Two-sided bounds on the three lowest D° levels of charges −2, −1, +4 with masses 1, 2, ∞

Particles 1, 2 and 3 have charges −2, −1, +4 and masses 1, 2, ∞, and move in continuous space. With ħ = 1,
H = p₁²/2 + p₂²/4 − 8/r₁ − 4/r₂ + 2/r₁₂,
where r₁ and r₂ are measured from particle 3.
The D° sector has L = 2 and odd parity. It has no s orbitals, so its continuum starts at E∞ = −8, the 2p energy of the pair (1, 3). Enclose its lowest levels E₁ ≤ E₂ ≤ E₃, relative to the binding energies Bₖ = E∞ − Eₖ.

Bounds and the final ranges are rounded outwards (lower ends down, upper ends up). Gaps, shortfalls and percentages in the text come from the printed numbers, unless stated otherwise.

Dropping the repulsion. Removing the positive term 2/r₁₂ lowers every level and leaves the hydrogenic energies −32/n₁² − 16/n₂², of which those with both particles above 2p lie in the continuum. So E₁ ≥ −9.7778 (2p3d), E₂ ≥ −9.0000 (2p4d), E₃ ≥ −8.6400 (2p5d) and E₄ ≥ −8.4445 (2p6d). Particle 1's orbital is named first, and the two are coupled to L = 2. The radial functions begin 2p ∝ r₁ exp(−4r₁), 3d ∝ r₂² exp(−(8/3)r₂), 4d ∝ r₂²(1 − (2/3)r₂) exp(−2r₂), 5d ∝ r₂²(1 − 1.07r₂ + 0.244r₂²) exp(−1.6r₂) and 6d ∝ r₂²(1 − (4/3)r₂ + 0.508r₂² − 0.0564r₂³) exp(−(4/3)r₂).

Bazley's projection. Part of the repulsion can be put back: summed over the lowest j of these states, Cauchy–Schwarz gives 1/r₁₂ ≥ Σ |m⟩(D⁻¹)ₘₙ⟨n| with Dₘₙ = ⟨m|r₁₂|n⟩. For 2p3d, 2p4d, 2p5d and 2p6d,
D ≈ [1.47, −0.389, −0.147, −0.0845; −0.389, 2.71, −0.747, −0.288; −0.147, −0.747, 4.37, −1.17; −0.0845, −0.288, −1.17, 6.42],
2D⁻¹ ≈ [1.44, 0.240, 0.102, 0.0483; 0.240, 0.826, 0.168, 0.0709; 0.102, 0.168, 0.518, 0.103; 0.0483, 0.0709, 0.103, 0.334],
whose diagonal keeps 91%, 90%, 86% and 79% of their mean repulsions 1.58, 0.922, 0.601 and 0.422. Adding such a matrix, unrounded, to the j energies and diagonalizing gives the bounds below, for some of the j tried. States left out keep their energies, and are named in brackets where they set a bound.
j | up to | E₁ ≥ | E₂ ≥ | E₃ ≥ | E₄ ≥
1 | 2p3d | −9.0000 (2p4d) | −8.6400 (2p5d) | −8.4445 (2p6d) | −8.4141
2 | 2p4d | −8.6400 (2p5d) | −8.5097 | −8.4445 (2p6d) | −8.3266 (2p7d)
3 | 2p5d | −8.5099 | −8.4445 (2p6d) | −8.3266 (2p7d) | −8.2708
4 | 2p6d | −8.5099 | −8.3266 (2p7d) | −8.2755 | −8.2500 (2p8d)
5 | 2p7d | −8.5099 | −8.2755 | −8.2500 (2p8d) | −8.1976 (2p9d)
6 | 2p8d | −8.5099 | −8.2755 | −8.1976 (2p9d) | −8.1726
7 | 2p9d | −8.5099 | −8.2755 | −8.1726 | −8.1600 (2p10d)
8 | 2p10d | −8.5099 | −8.2755 | −8.1726 | −8.1323 (2p11d)
9 | 2p11d | −8.5099 | −8.2755 | −8.1726 | −8.1183
14 | 2p16d | −8.5099 | −8.2755 | −8.1726 | −8.1183

Temple and Lehmann. Take the bound on E₄ as ρ = −8.1183. No level lies between E₃ and ρ, so (H − E₃)(H + 8.1183) ≥ 0. Any ψ with ⟨H⟩ < −8.1183 and variance σ² then gives E₃ ≥ ⟨H⟩ − σ²/(−8.1183 − ⟨H⟩). Temple's bound uses the third Rayleigh–Ritz function, and Lehmann's the function that maximizes the right-hand side, among
ψ = [Aw₂P(Ω) + Aw₁P(Ω − 2)] exp(−4r₁ − 0.62r₂) + [Aw₂P(Ω − 1) + Aw₁P(Ω − 2)] exp(−4.6r₁ − 4.6r₂),
where wⱼ = xⱼ + iyⱼ, A = w₁z₂ − z₁w₂, and each P(n) is any polynomial of degree n in r₁, r₂, r₁₂ (absent for n < 0). For φ = Aw₂ exp(−4r₁ − 0.62r₂), with θᵢ the angle at particle i,
Hφ/φ ≈ −8.0961 − 3.07/r₂ + 2/r₁₂,
[H, r₁₂]φ/φ ≈ −3.5/r₁₂ + 4 cos θ₁ + 0.31 cos θ₂ + 0.5w₁/(w₂r₁₂),
so a factor 1 + (2/3)r₁₂ cancels φ's pole at r₁₂ = 0. The table gives the Ritz upper bound, that function's variance, the two lower bounds, and the gap from Lehmann to Ritz.
Ω | terms | Ritz | σ² | Temple | Lehmann | gap/B₃ | seconds
1 | 5 | −6.17 | 11.0 | – | – | – | 0.02
2 | 16 | −8.1484 | 0.0108 | −8.51 | −8.180 | 0.19 | 0.06
3 | 38 | −8.1629 | 0.0114 | −8.42 | −8.174 | 0.066 | 0.2
4 | 75 | −8.1675 | 0.00333 | −8.236 | −8.1718 | 0.026 | 0.4
5 | 131 | −8.1683 | 4.68e-4 | −8.1777 | −8.1697 | 0.0083 | 1
6 | 210 | −8.16838 | 4.72e-5 | −8.16933 | −8.16857 | 0.0011 | 3
Up to Ω = 1 the Ritz value exceeds −8.1183, so no lower bound is given. Interval arithmetic certifies −8.16857 ≤ E₃ ≤ −8.16838, and the upper bound gives the scale B₃ ≈ 0.1684.

A certificate of 10 terms:
ψ = (1 + 0.025r₁₂ − 0.19r₂² − 0.011r₂r₁₂ + 0.025r₂³ + 0.0011r₂²r₁₂) Aw₂ exp(−4r₁ − 0.62r₂) + (5.4 − 7.8r₁₂ + 18r₂r₁₂ + 10r₁r₁₂) Aw₂ exp(−4.6r₁ − 4.6r₂)
has ⟨H⟩ ≈ −8.13908 and σ² ≈ 7.24e-4. Subtracting 7.24e-4/0.02078 gives E₃ ≥ −8.1740, which is 0.033 B₃ short of the upper bound. Refitting without each term in turn, with unrounded coefficients, multiplies the shortfall by 3.3, 1.0, 6.4, 1.1, 9.3, 1.1, 1.1, 1.0, 1.1, 1.1. With so few terms the bound is still weaker than Bazley's −8.1726.

Lehmann's bound on E₃ at Ω = 4, with other proved values of ρ, each rounded down, and its shortfall from the upper bound −8.16838:
level that ρ bounds, and how | ρ | E₃ ≥ | shortfall/B₃
E₄, Bazley, j = 7 | −8.16 | −8.223 | 0.32
E₄, as above | −8.1183 | −8.1718 | 0.020
Taking E∞ for ρ, as if no level lay between, would return −8.086, which exceeds the upper bound and is false.

Level 2. The lower bound on E₃, rounded down, now serves as ρ = −8.1686, with
ψ = [Aw₂P(Ω) + Aw₁P(Ω − 2)] exp(−4r₁ − 1.7r₂) + [Aw₂P(Ω − 1) + Aw₁P(Ω − 2)] exp(−4.6r₁ − 4.6r₂). Its first term has Hφ/φ ≈ −8.7225 − 1.45/r₂ + 2/r₁₂.
Ω | terms | Ritz | σ² | Temple | Lehmann | gap/B₂ | seconds
1 | 5 | −8.11 | 0.238 | – | – | – | 0.03
2 | 16 | −8.239 | 0.0549 | −9.02 | −8.45 | 0.79 | 0.07
3 | 38 | −8.262 | 0.0118 | −8.39 | −8.274 | 0.045 | 0.1
4 | 75 | −8.2661 | 0.00221 | −8.289 | −8.2673 | 0.0045 | 0.3
5 | 131 | −8.266635 | 2.93e-4 | −8.2697 | −8.266725 | 3.4e-4 | 0.8
6 | 210 | −8.2666861 | 2.93e-5 | −8.26699 | −8.2666934 | 2.7e-5 | 3
Up to Ω = 1 the Ritz value exceeds −8.1686, so no lower bound is given. So −8.2666934 ≤ E₂ ≤ −8.2666861, and the upper bound gives the scale B₂ ≈ 0.2667.

A certificate of 9 terms:
ψ = (1 − 0.68r₂ − 0.08r₁ + 0.53r₂² + 0.074r₁r₁₂ − 0.16r₂³ − 0.016r₁r₂r₁₂) Aw₂ exp(−4r₁ − 1.7r₂) + (−2.7r₂² + 2.7r₂r₁₂) Aw₂ exp(−4.6r₁ − 4.6r₂)
has ⟨H⟩ ≈ −8.2555 and σ² ≈ 0.00789. Subtracting 0.00789/0.0869 gives E₂ ≥ −8.347, which is 0.30 B₂ short of the upper bound. Refitted without each term in turn, the shortfall grows by factors of 1.9, 1.5, 1.2, 1.9, 1.3, 2.9, 1.3, 1.2, 1.7. With so few terms the bound is still weaker than Bazley's −8.2755.

Uncertified moments of three trial functions for E₂, where a cusp is the mean logarithmic slope of ψ/A at contact:
function | Ritz, Ω = 2 | Lehmann, Ω = 2 | Ritz, Ω = 6
⟨r₁⟩ | 0.6304 | 0.6276 | 0.6270
⟨r₂⟩ | 3.747 | 3.822 | 4.878
⟨r₁₂⟩ | 3.824 | 3.890 | 4.935
⟨1/r₁₂⟩ | 0.3387 | 0.3121 | 0.2629
cusp in r₁ (Kato's value: −4) | −3.985 | −3.997 | −4.000

Level 1. The lower bound on E₂, rounded down, now serves as ρ = −8.267, with
ψ = [Aw₂P(Ω) + Aw₁P(Ω − 2)] exp(−4r₁ − 2.3r₂) + [Aw₂P(Ω − 1) + Aw₁P(Ω − 2)] exp(−4.6r₁ − 4.6r₂). Its first term has Hφ/φ ≈ −9.3225 − 0.55/r₂ + 2/r₁₂.
Ω | terms | Ritz | σ² | Temple | Lehmann | gap/B₁ | seconds
0 | 1 | −8.3426 | 0.261 | −11.8 | −11.8 | 7.1 | 0.01
1 | 5 | −8.4645 | 0.0589 | −8.77 | −8.61 | 0.30 | 0.02
2 | 16 | −8.4835 | 0.00888 | −8.525 | −8.4909 | 0.015 | 0.08
3 | 38 | −8.48543 | 0.00112 | −8.4906 | −8.48603 | 0.0012 | 0.2
4 | 75 | −8.485594 | 8.95e-5 | −8.48601 | −8.485638 | 9.1e-5 | 0.3
5 | 131 | −8.4856039 | 5.75e-6 | −8.485631 | −8.4856072 | 6.8e-6 | 1
6 | 210 | −8.48560442 | 3.68e-7 | −8.4856062 | −8.48560480 | 7.8e-7 | 3
At Ω = 2, by the unrounded values, Lehmann gives up about 0.0030 in ⟨H⟩ to cut σ² from 0.00888 to 0.00220. So −8.48560480 ≤ E₁ ≤ −8.48560442, and the upper bound gives the scale B₁ ≈ 0.4856.

A certificate of 8 terms:
ψ = (r₂ + 0.11r₁₂ − 0.44r₂² − 0.11r₁r₂ + 0.1r₁r₁₂ + 0.2r₂³) Aw₂ exp(−4r₁ − 2.3r₂) + (0.72 + 0.68r₁r₁₂) Aw₂ exp(−4.6r₁ − 4.6r₂)
has ⟨H⟩ ≈ −8.4844 and σ² ≈ 0.00268. Subtracting 0.00268/0.2174 gives E₁ ≥ −8.497, which is 0.023 B₁ short of the upper bound. Refitted without each term in turn, the shortfall grows by factors of 9.6, 3.8, 2.3, 2.4, 2.3, 3.6, 3.5, 2.0.

Where the slack in E₁ is. By quadrature, each range of the larger distance holds these shares of the Ritz function's probability and variance:
max(r₁, r₂) | probability at Ω = 4 | σ² at Ω = 2 | σ² at Ω = 4
below 0.2 | < 0.1% | 3.1% | 13.9%
0.2 to 0.8 | 1.1% | 55.4% | 49.2%
0.8 to 2 | 38.8% | 25.9% | 17.7%
2 to 6 | 60.0% | 15.4% | 14.3%
above 6 | 0.1% | 0.2% | 4.9%

Bazley's slack. At j = 14, with an eigenvector of about 0.801 2p3d − 0.597 2p4d + 0.047 2p5d − 0.0048 2p6d + …, the bound E₁ ≥ −8.5099 falls short of the best upper bound by 0.050 B₁. By the unrounded bounds, adding the single state 3p3d recovers 9.4% of the shortfall, 3d3p 6.4%, 3p4d 0.0020%, 3d4p 0.34%, 3d4f 27% and 4p3d 0.86%. These gains needn't add, and these states together recover 42%.

What follows. Far out, particle 2 feels −2/r and has reduced mass 2, so B = 4/ν² defines an effective quantum number ν. The last 3 columns show how far each lower bound falls short of the best upper one, divided by that level's scale.
k | Bₖ | ν | no repulsion | Bazley | Lehmann
1 | 0.48560442 to 0.48560480 | 2.870 to 2.871 | 2.7 | 0.050 | 7.8e-7
2 | 0.2666861 to 0.2666934 | 3.872 to 3.873 | 2.7 | 0.033 | 2.7e-5
3 | 0.16838 to 0.16857 | 4.871 to 4.874 | 2.8 | 0.025 | 0.0011